Onsager's bound for 300 line charges in a round harmonic trap

300 classical line charges (or point vortices) move in a plane, each of charge q = 1. A pair at distance r has the energy −qq′ ln r, and the trap gives each particle ρ²/2, where ρ is its distance from the centre. Enclose the lowest energy E₀.

Bounds are rounded outwards (lower ones down, upper ones up). Gaps come from the printed bounds.

Onsager's idea is to smear each charge over a disc of radius a. By Newton's theorem that can only lower the repulsions, and it adds the self-energy q²(1/8 − ½ ln a). The result is a charged fluid, whose energy is convex in its density, so it can't lie below the fluid's equilibrium.

The fluid. A layer that encloses the charge y balances at ρ² = y, and adds (y/2)(1 − ln y) per unit charge, whose integral is y²(3/8 − ¼ ln y). Here y runs from 0 to 300, so ρ runs from 0 to 17.3205 and the energy is −94585.106.

Smearing also raises a particle's trap energy by (1/4)qa². The two costs are least at a² = q, when the disc has the fluid's density, and then total q²(3/8 − ½ ln a). So a = 1, and with the unrounded a each particle costs 0.375. Subtracting 112.500 gives E₀ ≥ −94697.606.

The best of 37 numerical descents gives −94697.606 ≤ E₀ ≤ −94696.764. Its particles lie at these ρ:
fluid | crystal | 2a | median distance to the nearest particle
0.00–17.32 | 300 at 0.95–16.60 | 2.00 | 1.81

Overlapping discs account for 15.6% of the gap (uncertified, from unrounded values): 679 pairs within 2.00, the closest at 1.69. The rest is the smeared crystal's energy above the fluid's. Relative to Σq² = 300, the gap is 0.28%. Other shapes, each at its best size, do no better:
smearing | lower bound | gap
hollow rings | −94712.1 | 5.1%
Gaussian clouds | −94703.40 | 2.2%